A moment bootstrap for the Hubbard model on the plaquette ladder at n = 3/4

Spin-½ electrons move on an infinite one-dimensional lattice with sites A, B, C and D in each cell. Each cell's bonds, with the far end's cell offset in brackets, are of three types:
  α (in plaquettes): A–B, C–D, with t = 1
  β (in plaquettes): A–C, B–D, with t = 1
  γ (between plaquettes): B–A(1), D–C(1), with t = 0.3
Each site has three bonds.

  H = −Σ_bonds t T_ij + Σ_sites U d_i,

with T_ij = Σ_σ (c†_iσ c_jσ + h.c.), n_i = n_i↑ + n_i↓ and d_i = n_i↑ n_i↓. Here U = 12. There are n = 3/4 electrons per site, or 3 per cell, and e is the ground-state energy per site. Which families of operators raise the lower bound on e most?

Bounds on e are rounded outwards (lower ones down, upper ones up). Gaps and percentages come from the rounded bounds.

For any operators O_a, the matrix ⟨O_a† O_b⟩ is positive semidefinite. The expectation values (moments) of a ground state averaged over the symmetries of H obey this. So the least energy of all symmetric moments that do, and that have the given density, is a lower bound, which a sum of squares certifies. Sites are named by position, so B1 is site B of cell 1. The equation of motion
  [c↑(A1), H] = −0.3 c↑(B0) + 12 n↓(A1) c↑(A1) − [c↑(B1) + c↑(C1)]
suggests which O to try.

Positive density matrices on single bonds, kept throughout, give e ≥ −0.9652. At that optimum the amplitudes g = ⟨c†_i↑ c_j↑⟩ around a site have Σg² = 3 × 0.277² ≈ 0.230, within Pauli's limit ⟨n↑⟩(1 − ⟨n↑⟩) = 0.375 × 0.625 ≈ 0.234. Operators are taken from windows: those of radius 0 to 2, counted in bonds, around the sites A0 B0 C0 hold 3, 7 and 11 sites. Taking as O every c_i and c†_i in the largest window gives −0.9177. That optimum has Σg² = 3 × 0.229² ≈ 0.157. The site is empty, spin up, spin down or doubly occupied with probabilities 0.2614, 0.3636, 0.3636 and 0.0114, for which Cauchy–Schwarz allows 0.3636(√0.2614 + √0.0114)² ≈ 0.139, so no state has these moments. Adding b_iσ = (2n_i,−σ − 1)c_iσ gives −0.7475. With windows of radius 0, 1 and 2 this bound is −0.9113, −0.7526 and −0.7475.

Upper bounds come from trial states. Uncorrelated sites, filled at random so as to minimize just the on-site terms, have energy 0. A Hartree–Fock state (local spins up to 0.37, a net spin of 0.09 per site) gives e ≤ −0.5068. Matrix-product states of bond dimension 16, 40 and 100 give e ≤ −0.5551, −0.5621 and −0.5638. A gap is the distance from a lower bound to −0.5638, relative to the energy 0.5638 gained over the uncorrelated sites.

Each round now tries every remaining family and keeps the best. One-site operators fill the window of radius 2, and the others that of radius 1, which has 8 bonds. Here a pair i, j is a bond; l is two bonds from i; ñ_i = n_i − 1; S is the spin. Adjoints and all spin components are included. The 3-site ρ is the density matrix of the sites A0 B0 C0, B0 D0 A1 and A0 B0 A1. A ground state also has ⟨[H, O]⟩ = 0, which is tried for number-conserving O of low degree whose equation needs no new moments. Each entry is the rise of the rounded lower bound, in percent of the distance 0.1837 from −0.7475 to the upper bound, and 0 stands for anything under 0.05.
family | new moments at first | round 1 | round 2 | round 3 | round 4 | round 5 | round 6
{n_i, n_i², S_i, c†_i c_j} | 158 | 0.6 | 0 | 0 | 0 | 0 | 0
{c_i c_i, c_i c_j} | 59 | 0 | 0 | 0 | 0 | 0.1 | 0
ñ_i c_j | 118 | 7.7 | 3.2 | 2.5 | 2.3 | 1.9 | kept
S_i c_j | 148 | 36.1 | kept | kept | kept | kept | kept
c†_i c_j c_j | 117 | 3.8 | 1.2 | 0.4 | 0.6 | 1.6 | 1.3
S_i S_j | 33 | 0 | 0 | 0 | 0 | 0 | 0
ñ_i ñ_j | 15 | 0 | 0 | 0 | 0 | 0 | 0
S_i b_j | 148 | 13.2 | 24.0 | kept | kept | kept | kept
c_i c_l | 36 | 0 | 0 | 0 | 0 | 0 | 0
S_i c_l | 167 | 24.5 | 18.0 | 7.8 | kept | kept | kept
3-site ρ | 220 | 23.5 | 10.4 | 2.3 | 2.8 | kept | kept
⟨[H, O]⟩ = 0 | 0 | 0.3 | 0.2 | 0.1 | 0 | 0.1 | 0.1
Once 3-site ρ is in, the gain from c†_i c_j c_j grows from 0.6% to 1.6%.

In the ladder each row adds to those above it. The last columns are some uncertified means at one optimum. Sums and limits use their unrounded values.
added | moments | largest matrix | seconds for this solve alone | lower bound | gap | d_i | T_ij on α | T_ij on β | S_i·S_j on β | S_i·S_j on γ | Σg² | its Cauchy–Schwarz limit
bonds only | 26 | 4 | <0.1 | −0.9652 | 71% | 0.026 | 1.108 | 1.108 | −0.336 | −0.336 | 0.230 | 0.164
c_i | 38 | 11 | <0.1 | −0.9177 | 63% | 0.011 | 0.916 | 0.916 | −0.358 | −0.358 | 0.157 | 0.139
b_i | 66 | 22 | <0.1 | −0.7475 | 33% | 0.011 | 0.798 | 0.806 | −0.351 | −0.346 | 0.096 | 0.137
S_i c_j | 214 | 38 | 0.1 | −0.6811 | 21% | 0.007 | 0.723 | 0.686 | −0.158 | −0.051 | 0.074 | 0.129
S_i b_j | 447 | 54 | 0.4 | −0.6371 | 13% | 0.010 | 0.697 | 0.671 | −0.136 | −0.060 | 0.071 | 0.135
S_i c_l | 779 | 70 | 1 | −0.6227 | 10% | 0.009 | 0.683 | 0.645 | −0.110 | −0.053 | 0.067 | 0.133
3-site ρ | 914 | 70 | 1 | −0.6176 | 9.5% | 0.009 | 0.677 | 0.628 | −0.100 | −0.067 | 0.068 | 0.133
ñ_i c_j | 1151 | 86 | 2 | −0.6142 | 8.9% | 0.009 | 0.672 | 0.628 | −0.108 | −0.072 | 0.067 | 0.133
c†_i c_j c_j | 1435 | 102 | 3 | −0.6119 | 8.5% | 0.009 | 0.666 | 0.624 | −0.109 | −0.075 | 0.067 | 0.133
all the others at once | 1751 | 102 | 4 | −0.6112 | 8.4% | 0.009 | 0.668 | 0.624 | −0.110 | −0.072 | 0.067 | 0.133
A spin with three neighbours has Σ_j S_i·S_j ≥ −1.25. In the row 'b_i', a site holds a spin with probability 0.728, which allows −0.910, yet the sum is −1.048. The later rows respect this to 0.01.

From the bound −0.6119 after round 6, leaving out c_i costs 0.0444; b_i costs 0.0426; S_i c_j costs 0.0303; S_i b_j costs 0.0157; S_i c_l costs 0.0130; 3-site ρ costs 0.0052; ñ_i c_j costs 0.0027; c†_i c_j c_j costs 0.0023.

The gap 0.0474 of the best bound splits among the terms of H by the difference of their uncertified means:
term | coefficient per site | mean in the bound | in the best trial state | part of the gap
d_i | 12 | 0.0090 | 0.0096 | 0.007
T_ij on α bonds | −0.5 | 0.6680 | 0.6838 | −0.008
T_ij on β bonds | −0.5 | 0.6243 | 0.5783 | 0.023
T_ij on γ bonds | −0.15 | 0.4834 | 0.3173 | 0.025

Result: −0.6112 ≤ e ≤ −0.5638, a gap of 8.4%. The best mean-field energy found, −0.5068, is too high by 0.0570 to 0.1044.